Stability against breakup of charges (+3, +3, −2, −4) of masses (10, 10, 2, 1)

Four point charges move in continuous three-dimensional space, with H = Σ pᵢ²/2mᵢ + Σᵢ<ⱼ qᵢqⱼ/rᵢⱼ and ħ = 1. Particles 1 to 4 have charges +3, +3, −2, −4 and masses 10, 10, 2, 1. E is the bottom of the spectrum, at zero total momentum, with identical particles symmetric in space. Labels such as 13 name groups of particles. Is there a bound state, and by how much?

All bounds are rounded outwards (lower ones down, upper ones up). Percentages come from the printed numbers and, except the first trial function's, are rounded down.

By the HVZ theorem the continuum starts at the lowest breakup into two fragments. A trial energy proves binding only against lower bounds on those. A fragment with no attraction counts as 0, and a pair with attraction −g/r and ν = 1/mᵢ + 1/mⱼ has −g²/(2ν). Triples are bounded below by a verified local energy (Barta) or by their pairs. Upper bounds come from Gaussians or from their own breakups. Rounded outwards:
13, 23: g = 6, ν = 0.6, energy −30
14, 24: g = 12, ν = 1.1, energy [−65.455, −65.454]
123: [−30.041, −30.000], not shown to be below its pair 13
124: [−87.659, −87.492], at least 33% below its pair 14
134, 234: [−65.538, −65.454], not shown to be below its pair 14

The breakups, up to symmetry, are:
fragments | their charges | energy
13 + 24 | +1, −1 | [−95.455, −95.454]
124 + 3 | +2, −2 | [−87.659, −87.492]
134 + 2 | −3, +3 | [−65.538, −65.454]
123 + 4 | +4, −4 | [−30.041, −30.000]
12 + 34 | +6, −6 | 0
The lowest is 13 + 24. If the lowest breakup has oppositely charged fragments, their 1/r tail binds them. Here every breakup is of that type. So the system is bound whatever a trial function gives.

A first trial function is exp(−Σ aᵢⱼrᵢⱼ²), with a₁₃ = a₂₃ = 11, a₁₄ = a₂₄ = 17 and the rest zero. Its kinetic energy is (3/2)Σaν ≈ (3/2)(2 × 11 × 0.6 + 2 × 17 × 1.1) ≈ 75.9. Each ⟨1/r⟩ is √(8/(πΩ)), where Ω is the pair's resistance in a network of conductances aᵢⱼ: Ω₁₂ = 0.07143, Ω₁₃ = Ω₂₃ = 0.06331, Ω₁₄ = Ω₂₄ = 0.04727, Ω₃₄ = 0.07487. The potential energy is 9 × 5.971 − 12 × 6.342 − 24 × 7.340 + 8 × 5.832 ≈ −151.9. The total, about −76.0, is 20% short of −95.455.

Sums of such Gaussians, symmetrized and with every aᵢⱼ locally optimized as a random search adds terms, under a growing cap on their widths, give in ball arithmetic the upper bounds U. Margins are relative, and rounded down.
Gaussians | U | margin below −95.455 | seconds
1 | −87.9 | −7.92% | 0.02
3 | −100.9 | 5.70% | 0.05
8 | −106.7 | 11.7% | 0.2
20 | −108.347 | 13.5% | 0.7
60 | −108.601 | 13.7% | 1.9
200 | −108.621 | 13.7% | 10

U first passes −95.455 with three Gaussians. The system is bound, by at least 13.1. A separate splitting of H into triples gives E ≥ −125.58, so the binding energy is at most 30.2.

In the last trial state (⟨1/r⟩ is rounded so as to raise the energy, and ⟨r⟩ is uncertified):
pairs | qᵢqⱼ | ⟨1/r⟩ | ⟨r⟩ | ⟨r⟩ of the pair alone
12 | +9 | 6.2880 | 0.187 | –
13, 23 | −6 | 7.7014 | 0.193 | 0.150
14, 24 | −12 | 9.3483 | 0.161 | 0.138
34 | +8 | 5.3681 | 0.241 | –